Binary alloy on the triangular lattice, with V₁ and V₄

The infinite triangular lattice consists of the integer points (x, y), with metric R² = x² + xy + y². Each site has an occupation n = 0 or 1, and H = Σ V nᵢnⱼ, counting each pair once, with couplings labelled by symmetry class. A solute atom has n = 1, and a host atom n = 0.

class | R² | example | pairs per site
1 | 1 | (0,0) to (1,0) | 3
4 | 7 | (0,0) to (2,1) | 6

Bound the least energy per site E₀ at each concentration θ from 0 to 1/2, for (V₁, V₄) = (8, −1), (10, −1) and (3, −2).

With spatial averages θ = ⟨n⟩ and P = ⟨nᵢnⱼ⟩, the energy per site is E = 3V₁P₁ + 6V₄P₄. An inequality that holds in every state of a small cluster can be averaged over all the cluster's symmetry images. That makes it a linear constraint on these moments in any configuration, periodic or not. Below, a, b, c, … are the values on a cluster's sites, in order, and brackets give the classes of their pairs. Coexisting domains of two structures attain the chord between their points (θ, E). Kanamori's method proves a chord to be E₀ by writing E minus the chord as a sum of nonnegative terms.

For (8, −1), E = 24P₁ − 6P₄. A search of periodic cells suggests these structures, with moments (θ, P₁, P₄):
I: the pure host; (0, 0, 0); E = 0
II: solute atoms only where 2x − y ≡ 0 mod 7 (7-site √7×√7 cell); (1/7, 0, 1/14); E = −3/7
III: solute atoms only where x − y ≡ 0 mod 4 (4-site cell); (1/4, 0, 1/12); E = −1/2
IV: solute atoms only where x − y ≡ 0 mod 3 (3-site √3×√3 cell); (1/3, 0, 0); E = 0
V: solute atoms only at (0,0), (3,0), (1,1), (0,2), (2,2), (2,3), with periods (4,0), (0,4) (16-site 4×4 cell); (3/8, 1/16, 3/16); E = 3/8
VI: solute atoms only where x − y ≡ 0, 1 mod 4 (4-site cell); (1/2, 1/6, 1/3); E = 2

On the triangle a (0,0), b (2,1), c (1,2) [bc in class 1; ab, ac in 4], the integer N = b+c−a has ⟨N⟩ = θ and ⟨N²⟩ = 3θ + 2P₁ − 4P₄, so N(N−1) ≥ 0 gives L₁ = θ + P₁ − 2P₄ ≥ 0.
Chord I–II is exact, as E + 3θ = 3L₁ + 21P₁ ≥ 0.
On a cluster of 9 sites, optimized weights (not listed), checked on all 2⁹ states, give L₂ = 1 + 2θ + 45P₁ − 18P₄ ≥ 0.
Chord II–III is exact, as E − (−(2/3)θ − 1/3) = (1/3)L₂ + 9P₁ ≥ 0.
On the 7-site cluster a (0,0), b (1,0), c (2,0), d (0,1), e (1,1), f (2,1), g (1,2), add these lines, whose means follow the arrows:
  a − (b + c + d + e) → −3θ
  2ef + ab + ad + bc + bd + be + ce + cf + de + eg + fg → 12P₁
  −ag − 2af → −3P₄
  cd − ae → 0, in a further class 2, with R² = 3
Over 2⁷ states the least sum is −1, so L₃ = 1 − 3θ + 12P₁ − 3P₄ ≥ 0.
Chord III–IV is exact, as E − (6θ − 2) = 2L₃ ≥ 0.
On a (0,−1), b (1,0), c (2,0), d (0,1), e (1,1), add:
  a − (b + c + d + e) → −3θ
  2(bc + be + ce) + bd + de → 8P₁
  −(ac + ae) → −2P₄
  cd − ab → 0, in class 2
Over 2⁵ states the least sum is −1, so L₄ = 1 − 3θ + 8P₁ − 2P₄ ≥ 0.
Chord IV–V is exact, as E − (9θ − 3) = 3L₄ ≥ 0.
On a (1,−1), b (0,0), c (1,0), d (2,0), e (3,0), f (0,1), g (1,1), k (2,1), l (0,2), add:
  a − 2(f + l) − 3b − 4(c + d + g) → −18θ
  4fl + 3(dg + dk) + 2(bc + bf + cd + cf + cg + de + ek + fg + gl) + ab + gk → 30P₁
  −(ak + bk) − 2(ef + el) → −6P₄
  2cl + bg − ad − 2kl → 0, in class 2
  2bl + bd − ag − 2fk → 0, in a further class 3, with R² = 4
Over 2⁹ states the least sum is −6, so L₅ = 1 − 3θ + 5P₁ − P₄ ≥ 0.
On a (1,−1), b (2,−1), c (0,0), d (1,0), e (2,0), f (0,1), g (1,1), k (2,1), l (0,2), m (1,2), add:
  b + c + k + l − 4(d + e + f + g) → −12θ
  4(bd + cd + gk + gl) + 3(ab + ac + ad + gm + km + lm) + 2(de + df + dg + eg + fg) + be + cf + ek + fl → 48P₁
  −3(ak + al + bm + cm) − 6(bl + ck) → −24P₄
  3(bc + kl) + 2ef − 2(bg + cg + dk + dl) → 0, in class 2
  bf + ce + el + fk − 2(bk + cl) → 0, in class 3
Over 2¹⁰ states the least sum is −6, so L₆ = 1 − 2θ + 8P₁ − 4P₄ ≥ 0.
Chord V–VI is exact, as E − (13θ − 9/2) = 4L₅ + (1/2)L₆ ≥ 0.

The formation energies E − 18θ are −3 (II), −5 (III), −6 (IV), −51/8 (V) and −7 (VI). A linear program at fixed θ also bounds E₀, starting from the range that the one-site moment leaves each term alone (Fréchet's inequalities). The table gives its bound at the θ of II, III, IV, V and VI as larger clusters are admitted, and the worst gap there, relative to the 5/2 by which VI beats a random arrangement with the same θ, which has E = 9/2.

θ | 1/7 | 1/4 | 1/3 | 3/8 | 1/2 | gap
each term alone (Fréchet) | −6/7 | −3/2 | −2 | −9/4 | −3 | 200%
plus L on ≤ 3 sites | −3/7 | −3/4 | −1 | −9/8 | −3/2 | 140%
plus L on ≤ 5 sites | −3/7 | −3/4 | 0 | 3/8 | 3/2 | 20%
plus L on ≤ 7 sites | −3/7 | −1/2 | 0 | 3/8 | 3/2 | 20%
plus L on ≤ 9 sites | −3/7 | −1/2 | 0 | 3/8 | 2 | 0
plus L on ≤ 10 sites | −3/7 | −1/2 | 0 | 3/8 | 2 | 0

For (10, −1), E = 30P₁ − 6P₄. The candidates are:
I: θ = 0, E = 0
II: θ = 1/7, E = −3/7
III: θ = 1/4, E = −1/2
IV: θ = 1/3, E = 0
VI: θ = 1/2, E = 3

Chord I–II is exact, as E + 3θ = 3L₁ + 27P₁ ≥ 0.
Chord II–III is exact, as E − (−(2/3)θ − 1/3) = (1/3)L₂ + 15P₁ ≥ 0.
Chord III–IV is exact, as E − (6θ − 2) = 2L₃ + 6P₁ ≥ 0.
Chord IV–VI is exact, as E − (18θ − 6) = 6L₅ ≥ 0.
The formation energies E − 24θ are −27/7 (II), −13/2 (III), −8 (IV) and −9 (VI). At θ = 1/2 the linear program's bound, with Fréchet's inequalities always kept, drops from 3 to 15/8 without L₅. No other single L matters there.

For (3, −2), E = 9P₁ − 12P₄. The candidates are:
I: θ = 0, E = 0
II: θ = 1/7, E = −6/7
VII: solute atoms only at (2,−1), (−1,0), (0,0), (4,0), (1,1), (1,2), (0,4), with periods (3,3), (−3,6) (27-site 3√3×3√3 cell); (7/27, 1/27, 4/27); E = −13/9
VIII: solute atoms only where 2x − y ≡ 0, 3 mod 7 (7-site √7×√7 cell); (2/7, 1/21, 1/6); E = −11/7
VI: θ = 1/2, E = −5/2

Chord I–II is exact, as E + 6θ = 6L₁ + 3P₁ ≥ 0.
On a (0,−1), b (1,−1), c (2,−1), d (−1,0), e (0,0), f (1,0), g (2,0), k (−1,1), l (0,1), m (1,1), o (2,1), p (−1,2), r (0,2), s (1,2), add:
  6(c + p) + a + d + o + s − 4(f + l) → 8θ
  5(ae + be + de + ek + gm + mo + mr + ms) + 4(ab + ad + bc + bf + cf + cg + dk + ef + el + fg + fl + fm + go + kl + kp + lm + lp + lr + os + pr + rs) → 124P₁
  −(ag + bo + dr + ks) − 4(ap + br + cd + cs + gk + op) − 5(am + dm + eo + es) − 6(bp + ck + cr + gp) → −72P₄
  2(bg + kr) − 4em → 0, in class 2
Over 2¹⁴ states the least sum is −4, so L₇ = 1 + 2θ + 31P₁ − 18P₄ ≥ 0.
Chord II–VII is exact, as E − (−(111/22)θ − 3/22) = (105/22)L₁ + (3/22)L₇ ≥ 0.
On a (1,−1), b (2,−1), c (3,−1), d (0,0), e (1,0), f (2,0), g (3,0), k (−1,1), l (0,1), m (2,1), o (3,1), p (−1,2), r (0,2), s (1,2), t (2,2), u (−1,3), v (0,3), w (1,3), add:
  4(e + f + l + m + r + s) + 2(a + c + k + o + u + w) − 4(b + d + g + p + t + v) → 12θ
  9(be + bf + de + dl + fg + gm + lp + mt + pr + rv + st + sv) + 6(ef + el + fm + lr + ms + rs) + 5(ab + ad + bc + cg + dk + go + kp + ot + pu + tw + uv + vw) + 4(ae + cf + kl + mo + ru + sw) → 228P₁
  −2(ag + ap + bk + bo + cd + ct + du + gw + kv + ov + pw + tu) − 5(am + ar + cl + cs + eo + eu + fk + fw + ks + lw + mu + or) − 6(br + bs + dm + ds + et + ev + fp + fv + gl + gr + lt + mp) → −156P₄
  4(bd + bg + dp + gt + pv + tv) − 4(em + er + fl + fs + ls + mr) → 0, in class 2
  bl + bm + df + dr + eg + ep + ft + gs + lv + mv + ps + rt − 4(es + fr + lm) → 0, in class 3
Over 2¹⁸ states the least sum is −12, so L₈ = 1 + θ + 19P₁ − 13P₄ ≥ 0.
On a cluster of 19 sites, optimized weights (not listed), checked on all 2¹⁹ states, give L₉ = 4 + 19θ + 111P₁ − 88P₄ ≥ 0.
Chord VII–VIII is not proved: E − (−(24/5)θ − 57/280) = (2349/560)L₁ + (27/280)L₈ + (3/112)L₉ ≥ 0 falls 1/280 short.
On a (1,−1), b (2,−1), c (3,−1), d (0,0), e (1,0), f (2,0), g (3,0), k (−1,1), l (0,1), m (1,1), o (2,1), p (3,1), r (−1,2), s (0,2), t (1,2), u (2,2), v (−1,3), w (0,3), β (1,3), add:
  a + c + k + p + v + β − 4m → 2θ
  2(ab + ad + bc + be + bf + cg + de + dk + dl + ef + el + em + fg + fm + fo + go + gp + kr + lm + lr + ls + mo + ms + mt + ot + ou + pu + rs + rv + st + sw + tu + tw + uβ + vw + wβ) + ae + cf + kl + op + sv + tβ → 78P₁
  −(ag + ar + bk + bp + cd + cu + dv + gβ + kw + pw + rβ + uv) − 2(ao + as + bs + bt + cl + ct + do + dt + ep + eu + ev + ew + fk + fr + fw + fβ + gl + gs + kt + lu + lβ + or + ov + ps) → −60P₄
Over 2¹⁹ states the least sum is −6, so L₁₀ = 3 + θ + 39P₁ − 30P₄ ≥ 0.
Chord VIII–VI is not proved: E − (−(13/3)θ − 15/43) = (180/43)L₁ + (2/43)L₈ + (13/129)L₁₀ ≥ 0 falls 2/129 short, at moments (27/86, 5/86, 8/43) for which no structure was found.
The formation energies E + 3θ are −3/7 (II), −2/3 (VII), −5/7 (VIII) and −1 (VI). At θ = 1/2 the linear program's bound drops from −5/2 to −87/26 without L₁. No other single L matters there.

The searches whose results were kept took 4 s.